Proving the ground-state spin of a seven-site cluster with 10 bonds as a hopping varies

The seven sites have one orbital each, and the 10 bonds are 1–2–3–4–5–6, 1–4, 1–6, 2–5, 3–7 and 5–7. The Hamiltonian is H = −t Σ hᵢⱼ + U Σ nᵢ↑nᵢ↓, where hᵢⱼ = Σσ (c†ᵢσ cⱼσ + h.c.) hops along a bond. Here t = 1 and U = 12, so energies are in units of t.

Let H(λ) be this Hamiltonian with the hopping on 2–5 multiplied by λ. E(S) is the finite model's lowest energy with six electrons and total spin S. Which spin is lowest at each point of 0.4 ≤ λ ≤ 1.2?

Lower bounds are rounded down, intervals where the spin is proved are rounded inwards, and those that contain a crossing outwards. Percentages come from the printed intervals.

Values on a grid prove nothing in between, but each E is a minimum of functions linear in λ, and so is concave. It therefore lies above the chord through any two lower bounds, between their points, and below the straight line ⟨H(λ)⟩ of any one trial state, whose slope is that state's hopping energy on the scaled bonds per unit λ. The lower bounds below come from verified Cholesky factorizations (the numbers of multiplets are 490 for S = 0 and 588 for S = 1; 1 s in all), and the lines from the lowest state at each point, rounded upwards.

λ | E(0) ≥ | line above E(0) | E(1) ≥ | line above E(1) | other spins ≥
0.4 | −3.4638 | −3.4491 − 0.0365λ | −3.4341 | −3.4068 − 0.0681λ | −3.1661
0.8 | −3.5120 | −3.3519 − 0.2λ | −3.5022 | −3.2863 − 0.2697λ | −3.3078
0.92 | −3.5388 | −3.313 − 0.2453λ | −3.5379 | −3.2384 − 0.3254λ | −3.3576
1 | −3.5596 | −3.2844 − 0.275λ | −3.5654 | −3.2041 − 0.3611λ | −3.3928
1.2 | −3.6220 | −3.2033 − 0.3487λ | −3.6463 | −3.1094 − 0.4473λ | −3.4883

The lines above E(0) from λ = 0.4 and 0.8 meet at λ ≈ 0.5945, at a height of −3.4708. The nearest rival chord, under E(1), is at −3.4672 there and clears both ends too, so S = 0 on that whole interval. Between λ = 0.8 and 0.92, the chord under E(1) minus the line −3.3519 − 0.2λ above E(0) goes from 0.0097 to −0.0020, which gives S = 0 from 0.8 up to 0.899. Between λ = 1 and 0.92, the chord under E(0) minus the line −3.2041 − 0.3611λ above E(1) goes from 0.0056 to −0.002488, which gives S = 1 from 1 down to 0.945. The points were chosen one at a time, each near the middle of a long stretch that was still open. Using every interval's chords and the lines from its two ends, they decide this much:

point added | proved | share of the range left open
0.4 and 1.2 | S = 0 on (0.4, 0.529); S = 1 on (1.104, 1.2) | 72%
0.8 | S = 0 on (0.4, 0.86); S = 1 on (1.06, 1.2) | 25%
1 | S = 0 on (0.4, 0.883); S = 1 on (0.955, 1.2) | 9.0%
0.92 | S = 0 on (0.4, 0.927); S = 1 on (0.936, 1.2) | 1.1%

The singlet and the triplet cross somewhere in 0.927 ≤ λ ≤ 0.936. At λ = 0.92 their lines' slopes are −0.2453 and −0.3254, so raising λ favours the triplet.